Testing whether energies add for a quadratic-plus-quartic potential in two dimensions

(a) A particle in two dimensions has H = −∇² + V with V = 2r⁴ + r² (ħ²/2m = 1). E₀ is its lowest energy. The ground state has no node, so work among radial states. Here ∇²ψ = ψ″ + ψ′/r, with weight r. Let e₁ and e₂ be the corresponding energies with V replaced by V₁ = r² and by V₂ = 2r⁴. Prove or refute the claim E₀ ≥ e₁ + e₂.
(b) A particle in two dimensions has H = −∇² + V with V = 2r⁴ + r² (ħ²/2m = 1). E₀ is its lowest energy with angular momentum ℓ = 1. Writing ψ = re^(iθ)f(r) makes f a radial function in 4 dimensions, with ∇²f = f″ + 3f′/r and weight r³. Let e₁ and e₂ be the corresponding energies with V replaced by V₁ = r² and by V₂ = 2r⁴. Prove or refute the claim E₀ ≥ e₁ + e₂.

Bounds are rounded outwards (lower ones down, upper ones up). Percentages and bounds on e₁ + e₂ come from the rounded numbers as printed.

(a) Adding the two Hamiltonians counts the kinetic energy twice, so the claim is not automatic. For real W(r), integrating ‖ψ′ + Wψ‖² by parts gives H = A†A + U, with A = d/dr + W and U = V + div W − W², where div W = W′ + W/r (it is enough to treat ψ that vanish near r = 0). As A†A ≥ 0, H ≥ inf U, and a number lies under U if the difference can be written with no negative term.

For V₁. With W = ar, U = (1 − a²)r² + 2a, and inf U is largest near a = 1.00. For W = r,
  div W = 2 and W² = r²
  U = 2
so e₁ ≥ 2.

For V₂. With W = ar, U = 2r⁴ − a²r² + 2a, and inf U is largest near a = 1.59. For W = 5r/3,
  div W = 10/3 and W² = 25r²/9
  U = 2r⁴ − 25r²/9 + 10/3
  U − 1535/648 = 2r⁴ − 25r²/9 + 625/648 = 2(r² − 25/36)² ≥ 0
so e₂ ≥ 1535/648 > 2.36.

For V. The state ψ = e^(−ar²/2) has ⟨rⁿ⁺²⟩/⟨rⁿ⟩ = (n + 2)/(2a), and kinetic energy a. So ⟨H⟩ = a + 4/a² + 1/a, which has a minimum near a = 2.17, and a = 2 gives E₀ ≤ 2 + 1 + 1/2 = 7/2 = 3.5.

So E₀ ≤ 3.50 < 4.36 ≤ e₁ + e₂, and the claim is false. Numerically (uncertified) e₁ ≈ 2.000, e₂ ≈ 2.954 and E₀ ≈ 3.448, so the sum is off by 44% of the zero-point energy.

(b) For real W(r), integrating ‖f′ + Wf‖² by parts gives H = A†A + U, with A = d/dr + W and U = V + div W − W², where div W = W′ + 3W/r (it is enough to treat f that vanish near r = 0).

For V₁. With W = ar, U = (1 − a²)r² + 4a, and inf U is largest near a = 1.00. For W = r,
  div W = 4 and W² = r²
  U = 4
so e₁ ≥ 4.

For V₂. With W = ar, U = 2r⁴ − a²r² + 4a, and inf U is largest near a = 2.00. For W = 2r,
  div W = 8 and W² = 4r²
  U = 2r⁴ − 4r² + 8
  U − 6 = 2r⁴ − 4r² + 2 = 2(r² − 1)² ≥ 0
so e₂ ≥ 6.

For V. The state f = e^(−ar²/2) has ⟨rⁿ⁺²⟩/⟨rⁿ⟩ = (n + 4)/(2a), and kinetic energy 2a. So ⟨H⟩ = 2a + 12/a² + 2/a, which has a minimum near a = 2.43, and a = 5/2 gives E₀ ≤ 5 + 48/25 + 4/5 = 193/25 = 7.72.

So E₀ ≤ 7.72 < 10.00 ≤ e₁ + e₂, and the claim is false. Numerically (uncertified) e₁ ≈ 4.000, e₂ ≈ 6.796 and E₀ ≈ 7.661, so the sum is off by 41% of the height above the bottom of the well.